From DQG towards DQG+T1+T2, one inequality at a time: formylketene (C₃H₂O₂), (6e, 5o)

The model geometry is planar Cs, with these bond lengths in Å: C1–O1 1.15; C1–C2 1.31; C2–C3 1.46; C3–O2 1.20; C2–H1 1.07; C3–H2 1.10. Angles: O1–C1–C2 180°, C1–C2–C3 122°, O2–C3–C2 127°, H1–C2–C3 118°, H2–C3–C2 111°. Dihedral: C1–C2–C3–O2 0°. H is the Coulomb Hamiltonian of 6 electrons in the 5 natural orbitals of a ¹A′ CASSCF/cc-pVDZ solution, with 15 inner orbitals (15 a′) kept full. This finite model is defined by its integrals in double precision, and its lower bounds say nothing about the continuum.

Orbitals (Cs labels; main atomic weights):
1 (a″): π(C1–O1); O1 2p 70%, C1 2p 28%
2 (a″): π(C–C); C2 2p 58%, C1/C3 2p 27%
3 (a″): π(C3–O2); O2 2p 63%, C3 2p 25%
4 (a″): π*(C3–O2); C3 2p 50%, O2 2p 31%
5 (a″): π*(C–O, C–C); C1 2p 42%, C2 2p 33%

The determinant Φ with occupations |22200⟩ lies at −264.4765 hartree. E is H's lowest singlet eigenvalue, in millihartree (mEh) from there, and −E will be called the correlation energy. Starting from the DQG lower bound, how much does each short violated inequality of type T1 or T2 buy?

Energy bounds are rounded outwards (lower ones down, upper ones up). The gaps and percentages that follow come from the printed numbers.

⟨H⟩ is linear in the one- and two-electron density matrices (the moments), so its minimum under conditions that every state obeys is a lower bound, here certified in interval arithmetic. The minimizing moments are called the optimum. With annihilators a, occupations n = a†a and their total N, ⟨B†B⟩ ≥ 0 for any linear combination B of monomials aa (D), a†a† (Q) or a†a (G). For aaa (T1) or a†aa (T2), the three-electron terms cancel in ⟨B†B + BB†⟩ ≥ 0. The moments are spin-invariant, and obey the sum rules ⟨X(N − 6)⟩ = ⟨XS_z⟩ = 0 for X = 1 or a†a.

Full CI (50 ¹A′ functions) gives a state Ψ with the leading weights |22200⟩ 0.943, |22020⟩ 0.029, |20202⟩ 0.0092, |21111⟩ 0.0042, |21102⟩ 0.0025, |22011⟩ 0.0025 and occupations 1.993, 1.965, 1.927, 0.074, 0.041. Ψ proves E ≤ −54.7960 and is numerically exact, so a lower bound's gap to that is its own slack. DQG gives E ≥ −56.723, a gap of 3.5% of the correlation energy, and DQG+T1+T2 gives E ≥ −54.7970 (0.0018%, in 0.5 s). Each step below finds a few monomials that expose a violation in the last optimum, imposes the condition on all their combinations (a small block of its matrix), and minimizes again. Progress is given as a share of the way from DQG to DQG+T1+T2. Moments are uncertified, and those of the DQG optimum include the occupations 1.992, 1.962, 1.926, 0.078, 0.043.

Step 1. The optimum violates T2 on orbitals 2 [π(C–C)], 4 [π*(C3–O2)] and 5 [π*(C–O, C–C)]. Take B₁ = a†₄↓a₅↑a₄↑ and B₂ = a†₂↓a₄↑a₂↑ (braces are anticommutators).
rounded mean of | Ψ | DQG
{B₁†, B₁} = n₄↑(1−n₄↓)n₅↑ + (1−n₄↑)n₄↓(1−n₅↑) = n₄↓ − n₄↑n₄↓ + n₄↑n₅↑ − n₄↓n₅↑ | 0.0007 | 0.0007
{B₂†, B₂} = n₂↑(1−n₂↓)n₄↑ + (1−n₂↑)n₂↓(1−n₄↑) | 0.0027 | 0.0004
{B₁†, B₂} = −[n₄↑ + (1−n₄↑)]a†₂↓a†₅↑a₄↓a₂↑ = −a†₂↓a†₅↑a₄↓a₂↑ | −0.0009 | −0.0023
In the last column the cross term's size exceeds the Cauchy–Schwarz limit √(0.0007×0.0004) = 0.0005. For B = B₁ + B₂, ⟨B†B + BB†⟩ = 0.0007 + 0.0004 − 2×0.0023 = −0.0035, against 0.0016 in Ψ. Then E ≥ −56.367, up by 0.356, and 18% of the way.

Step 2. The optimum violates T2 on orbitals 2 [π(C–C)], 3 [π(C3–O2)], 4 [π*(C3–O2)] and 5 [π*(C–O, C–C)]. Take B₁ = a†₂↓a₅↑a₃↑ and B₂ = a†₅↓a₅↑a₄↑.
rounded mean of | Ψ | after step 1
{B₁†, B₁} = (1−n₂↓)n₃↑n₅↑ + n₂↓(1−n₃↑)(1−n₅↑) = n₂↓ − n₂↓n₃↑ − n₂↓n₅↑ + n₃↑n₅↑ | 0.0403 | 0.0351
{B₂†, B₂} = n₄↑n₅↑(1−n₅↓) + (1−n₄↑)(1−n₅↑)n₅↓ | 0.0006 | 0.0000
{B₁†, B₂} = [n₅↑ + (1−n₅↑)]a†₃↑a†₅↓a₄↑a₂↓ = a†₃↑a†₅↓a₄↑a₂↓ | 0.0043 | 0.0060
In the last column B₂ has a mean square of about zero, which by Cauchy–Schwarz leaves no room for such a cross term. For B = B₁ − 4B₂, ⟨B†B + BB†⟩ = 0.0351 + 16×0.0000 − 8×0.0060 = −0.0129, against 0.0155 in Ψ. Then E ≥ −56.228, up by 0.139, and 26% of the way.

Step 3. The optimum violates T2 on orbitals 2 [π(C–C)], 3 [π(C3–O2)], 4 [π*(C3–O2)] and 5 [π*(C–O, C–C)]. Take B₁ = a†₃↓a₄↑a₂↑, B₂ = a†₂↓a₄↑a₃↑ and B₃ = a†₅↓a₅↑a₄↑.
rounded mean of | Ψ | after step 2
{B₁†, B₁} = n₂↑(1−n₃↓)n₄↑ + (1−n₂↑)n₃↓(1−n₄↑) = n₃↓ − n₂↑n₃↓ + n₂↑n₄↑ − n₃↓n₄↑ | 0.0403 | 0.0357
{B₂†, B₂} = (1−n₂↓)n₃↑n₄↑ + n₂↓(1−n₃↑)(1−n₄↑) | 0.0045 | 0.0033
{B₃†, B₃} = n₄↑n₅↑(1−n₅↓) + (1−n₄↑)(1−n₅↑)n₅↓ | 0.0006 | 0.0009
{B₁†, B₂} = −[n₄↑ + (1−n₄↑)]a†₂↑a†₂↓a₃↓a₃↑ = −a†₂↑a†₂↓a₃↓a₃↑ | −0.0063 | −0.0084
{B₁†, B₃} = −[n₄↑ + (1−n₄↑)]a†₂↑a†₅↓a₅↑a₃↓ = −a†₂↑a†₅↓a₅↑a₃↓ | −0.0011 | −0.0017
{B₂†, B₃} = −[n₄↑ + (1−n₄↑)]a†₃↑a†₅↓a₅↑a₂↓ = −a†₃↑a†₅↓a₅↑a₂↓ | −0.0011 | −0.0017
For B = B₁ + 3B₂ + 3B₃, the last column gives ⟨B†B + BB†⟩ = 0.0357 + 9×0.0033 + 9×0.0009 − 6×0.0084 − 6×0.0017 − 18×0.0017 = −0.0177, against 0.0220 in Ψ. Then E ≥ −56.128, up by 0.100, and 31% of the way.

Step 4. The optimum violates T2 on orbitals 2 [π(C–C)], 3 [π(C3–O2)], 4 [π*(C3–O2)] and 5 [π*(C–O, C–C)]. Take B₁ = a†₄↓a₅↑a₃↑ and B₂ = a†₃↓a₃↑a₂↑.
rounded mean of | Ψ | after step 3
{B₁†, B₁} = n₃↑(1−n₄↓)n₅↑ + (1−n₃↑)n₄↓(1−n₅↑) = n₄↓ − n₃↑n₄↓ + n₃↑n₅↑ − n₄↓n₅↑ | 0.04124 | 0.03632
{B₂†, B₂} = n₂↑n₃↑(1−n₃↓) + (1−n₂↑)(1−n₃↑)n₃↓ | 0.00056 | 0.00043
{B₁†, B₂} = −[n₃↑ + (1−n₃↑)]a†₃↓a†₅↑a₄↓a₂↑ = −a†₃↓a†₅↑a₄↓a₂↑ | −0.00427 | −0.00539
In the last column the cross term's size exceeds the Cauchy–Schwarz limit √(0.03632×0.00043) = 0.00395. For B = B₁ + 5B₂, ⟨B†B + BB†⟩ = 0.03632 + 25×0.00043 − 10×0.00539 = −0.00683, against 0.01254 in Ψ. Then E ≥ −56.108, up by 0.020, and 32% of the way.

Step 5. The optimum violates T2 on orbitals 2 [π(C–C)], 3 [π(C3–O2)], 4 [π*(C3–O2)] and 5 [π*(C–O, C–C)]. Take B₁ = a†₂↓a₅↑a₃↑, B₂ = a†₃↓a₄↑a₂↑ and B₃ = a†₃↓a₅↑a₂↑, with {B₁†, B₂} = 0.
rounded mean of | Ψ | after step 4
{B₁†, B₁} = (1−n₂↓)n₃↑n₅↑ + n₂↓(1−n₃↑)(1−n₅↑) = n₂↓ − n₂↓n₃↑ − n₂↓n₅↑ + n₃↑n₅↑ | 0.0403 | 0.0360
{B₂†, B₂} = n₂↑(1−n₃↓)n₄↑ + (1−n₂↑)n₃↓(1−n₄↑) | 0.0403 | 0.0357
{B₃†, B₃} = n₂↑(1−n₃↓)n₅↑ + (1−n₂↑)n₃↓(1−n₅↑) | 0.0046 | 0.0038
{B₁†, B₃} = −[n₅↑ + (1−n₅↑)]a†₃↑a†₃↓a₂↓a₂↑ = −a†₃↑a†₃↓a₂↓a₂↑ | −0.0063 | −0.0081
{B₂†, B₃} = [n₂↑(1−n₃↓) − (1−n₂↑)n₃↓]a†₄↑a₅↑ = (n₂↑ − n₃↓)a†₄↑a₅↑ | 0.0115 | 0.0095
For B = B₁ − B₂ + 4B₃, the last column gives ⟨B†B + BB†⟩ = 0.0360 + 0.0357 + 16×0.0038 − 8×0.0081 − 8×0.0095 = −0.0083, against 0.0118 in Ψ. Then E ≥ −56.089, up by 0.019, and 33% of the way.

Step 6. The optimum violates T2 on orbitals 2 [π(C–C)], 3 [π(C3–O2)], 4 [π*(C3–O2)] and 5 [π*(C–O, C–C)]. Take B₁ = a†₃↓a₄↑a₂↑, B₂ = a†₂↓a₅↑a₂↑ and B₃ = a†₅↓a₅↑a₄↑.
rounded mean of | Ψ | after step 5
{B₁†, B₁} = n₂↑(1−n₃↓)n₄↑ + (1−n₂↑)n₃↓(1−n₄↑) = n₃↓ − n₂↑n₃↓ + n₂↑n₄↑ − n₃↓n₄↑ | 0.04035 | 0.03577
{B₂†, B₂} = n₂↑(1−n₂↓)n₅↑ + (1−n₂↑)n₂↓(1−n₅↑) | 0.00455 | 0.00365
{B₃†, B₃} = n₄↑n₅↑(1−n₅↓) + (1−n₄↑)(1−n₅↑)n₅↓ | 0.00060 | 0.00075
{B₁†, B₂} = −[n₂↑ + (1−n₂↑)]a†₂↓a†₄↑a₅↑a₃↓ = −a†₂↓a†₄↑a₅↑a₃↓ | 0.00794 | 0.00821
{B₁†, B₃} = −[n₄↑ + (1−n₄↑)]a†₂↑a†₅↓a₅↑a₃↓ = −a†₂↑a†₅↓a₅↑a₃↓ | −0.00114 | −0.00107
{B₂†, B₃} = [n₅↑ + (1−n₅↑)]a†₂↑a†₅↓a₄↑a₂↓ = a†₂↑a†₅↓a₄↑a₂↓ | 0.00093 | 0.00136
For B = B₁ − 3B₂ + 4B₃, the last column gives ⟨B†B + BB†⟩ = 0.03577 + 9×0.00365 + 16×0.00075 − 6×0.00821 − 8×0.00107 − 24×0.00136 = −0.00984, against 0.01182 in Ψ. Then E ≥ −56.028, up by 0.061, and 36% of the way.

Step 7. The optimum violates T2 on orbitals 2 [π(C–C)], 3 [π(C3–O2)], 4 [π*(C3–O2)] and 5 [π*(C–O, C–C)]. Take B₁ = a†₅↓a₃↑a₂↑, B₂ = a†₂↓a₄↑a₃↑ and B₃ = a†₃↓a₅↑a₃↑.
rounded mean of | Ψ | after step 6
{B₁†, B₁} = n₂↑n₃↑(1−n₅↓) + (1−n₂↑)(1−n₃↑)n₅↓ = n₅↓ + n₂↑n₃↑ − n₂↑n₅↓ − n₃↑n₅↓ | 0.94499 | 0.95292
{B₂†, B₂} = (1−n₂↓)n₃↑n₄↑ + n₂↓(1−n₃↑)(1−n₄↑) | 0.00449 | 0.00423
{B₃†, B₃} = n₃↑(1−n₃↓)n₅↑ + (1−n₃↑)n₃↓(1−n₅↑) | 0.00264 | 0.00150
{B₁†, B₂} = [n₃↑ + (1−n₃↑)]a†₂↑a†₂↓a₅↓a₄↑ = a†₂↑a†₂↓a₅↓a₄↑ | 0.03424 | 0.02672
{B₁†, B₃} = [n₃↑ + (1−n₃↑)]a†₂↑a†₃↓a₅↓a₅↑ = a†₂↑a†₃↓a₅↓a₅↑ | 0.03498 | 0.03730
{B₂†, B₃} = −[n₃↑ + (1−n₃↑)]a†₃↓a†₄↑a₅↑a₂↓ = −a†₃↓a†₄↑a₅↑a₂↓ | 0.00328 | 0.00250
For B = B₁ + 8B₂ − 23B₃, the last column gives ⟨B†B + BB†⟩ = 0.95292 + 64×0.00423 + 529×0.00150 + 16×0.02672 − 46×0.03730 − 368×0.00250 = −0.19114, against 0.36063 in Ψ. Then E ≥ −55.985, up by 0.043, and 38% of the way.

Step 8. The optimum violates T2 on orbitals 2 [π(C–C)], 3 [π(C3–O2)], 4 [π*(C3–O2)] and 5 [π*(C–O, C–C)]. Take B₁ = a†₃↓a₄↑a₂↑, B₂ = a†₄↓a₄↑a₂↑ and B₃ = a†₄↓a₅↑a₄↑.
rounded mean of | Ψ | after step 7
{B₁†, B₁} = n₂↑(1−n₃↓)n₄↑ + (1−n₂↑)n₃↓(1−n₄↑) = n₃↓ − n₂↑n₃↓ + n₂↑n₄↑ − n₃↓n₄↑ | 0.04035 | 0.03512
{B₂†, B₂} = n₂↑n₄↑(1−n₄↓) + (1−n₂↑)(1−n₄↑)n₄↓ | 0.00410 | 0.00269
{B₃†, B₃} = n₄↑(1−n₄↓)n₅↑ + (1−n₄↑)n₄↓(1−n₅↑) | 0.00066 | 0.00075
{B₁†, B₂} = −[n₂↑n₄↑ − (1−n₂↑)(1−n₄↑)]a†₄↓a₃↓ = (1 − n₂↑ − n₄↑)a†₄↓a₃↓ | 0.00022 | −0.00023
{B₁†, B₃} = −[n₄↑ + (1−n₄↑)]a†₂↑a†₄↓a₅↑a₃↓ = −a†₂↑a†₄↓a₅↑a₃↓ | −0.00427 | −0.00511
{B₂†, B₃} = −[n₄↑(1−n₄↓) − (1−n₄↑)n₄↓]a†₂↑a₅↑ = −(n₄↑ − n₄↓)a†₂↑a₅↑ | −0.00039 | −0.00108
For B = B₁ + 2B₂ + 5B₃, the last column gives ⟨B†B + BB†⟩ = 0.03512 + 4×0.00269 + 25×0.00075 − 4×0.00023 − 10×0.00511 − 20×0.00108 = −0.00899, against 0.02363 in Ψ. Then E ≥ −55.959, up by 0.026, and 40% of the way.

Some later steps, taken in the same way:
step | type | the block's lowest eigenvalue | E ≥ | of the way | gap over −E
10 | T2 | −0.00025 | −55.933 | 41% | 2.1%
15 | T2 | −0.00021 | −55.847 | 45% | 1.9%
20 | T2 | −0.00016 | −55.810 | 47% | 1.9%
30 | T2 | −0.000013 | −55.780 | 49% | 1.8%
33 | T2 | −0.000005 | −55.780 | 49% | 1.8%

At step 10, withdrawing the block of step 1, 2, 3, 4, 5, 6, 7 or 8 would cost under 0.001, under 0.001, 0.011, under 0.001, 0.032, 0.078, 0.050 or 0.008 mEh. After step 33 the search finds nothing more to add. After step 33, the whole matrices still have an eigenvalue of −0.0017 in T1 and −0.0031 in T2.